Extinction rate of an epidemic with a latent stage

Each site of an infinite chain is empty (0) or holds a particle (exposed, E, or infectious, I). Strings of adjacent sites change as follows:
I → 0 at rate 1
E → I at rate 1
I0 → IE and 0I → EI at rate 0.5 each
Bound the gap α above the empty state: the supremum of the rates at which the mean particle number decays exponentially from every finite start.

Bounds are rounded outwards (lower ones down, upper ones up). The percentage width comes from the printed bounds.

Let [w] count the occurrences of a pattern w, with * for any site, and let a prime denote the expected rate of change. Empty sites can be eliminated, as in [E0] = [E] − [EE] − [EI]. Then
[E]′ = −[E] + [I] − 0.5[EI] − 0.5[IE] − [II]
[I]′ = [E] − [I]
[EE]′ = −2[EE] + 0.5[E*I] − 0.5[EEI] − 0.5[EII] + 0.5[I*E] − 0.5[IEE] − 0.5[IIE]
[EI]′ = 0.5[I] + [EE] − 2.5[EI] − 0.5[II] + 0.5[I*I] − 0.5[IEI] − 0.5[III]
[IE]′ = 0.5[I] + [EE] − 2.5[IE] − 0.5[II] + 0.5[I*I] − 0.5[IEI] − 0.5[III]
[II]′ = [EI] + [IE] − 2[II]

Lower bounds. These equations need not close. It is enough to find a combination F, at least a multiple of the particle number, with F′ ≤ −γF in every finite configuration; then α ≥ γ.
- F = [E] + [I] has F′ = −0.5[EI] − 0.5[IE] − [II]. On the configurations E, I, EE, EI, IE, II, −F′/F is 0, 0, 0, 0.25, 0.25, 0.50. In general −F′ = 0.5[EI] + 0.5[IE] + [II] ≥ 0, which does not show decay.
- F = 100[E] + 79[I] − 41[EE] − 37[EI] − 37[IE] − 35[II] = 59[E] + 44[I] + 37[0E] + 35[0I] + 4[E0] + 2[EI] has F′ = −21[E] − 16[I] + 8[EE] + 7.5[EI] + 7.5[IE] + 7[II] − 20.5[E*I] + 20.5[EEI] + 20.5[EII] − 20.5[I*E] − 37[I*I] + 20.5[IEE] + 37[IEI] + 20.5[IIE] + 37[III]. On the configurations E, I, EE, EI, IE, II, −F′/F is 0.21, 0.20, 0.21, 0.21, 0.21, 0.20. In general −F′ − 0.2F = 0.8[E] + 0.2[I] + 0.1[0E] + 0.1[E0] + 0.4[EE] + 20.5[E0I] + 20.5[I0E] + 37[I0I] ≥ 0, so α ≥ 0.2.

Upper bounds. Ending the process once its particles span more than 2 sites only speeds the decay. The shapes E, I, EE, EI, IE, II then have the generator G = [[−1,1,0,0,0,0], [0,−2,0,0.5,0.5,0], [0,0,−2,1,1,0], [1,0,0,−2.5,0,1], [1,0,0,0,−2.5,1], [0,2,0,0,0,−3]]. The vector f = (32, 15, 30, 22, 22, 12) has −Gf = (17, 8, 16, 11, 11, 6) ≤ 0.534f, so α ≤ 0.534. Widths 1, 2, 3, 5, 7 with f optimized give 1.00, 0.525, 0.363, 0.262, 0.2375 (the last in 2 s).

An F with F′ ≥ −γF likewise gives α ≤ γ. Linear programs over the patterns up to each length, verified in integers, give:
length | α ≥ | α ≤ | seconds
1 | none | 1.00 | 0.2
2 | 0.206 | 0.360 | 0.2
3 | 0.224 | 0.282 | 0.2
4 | 0.227 | 0.254 | 0.7
5 | 0.2279 | 0.241 | 6

So 0.2279 ≤ α ≤ 0.2375, a width of 4.0% of the upper bound. Of the lengths tried, 2 is the first to prove exponential extinction.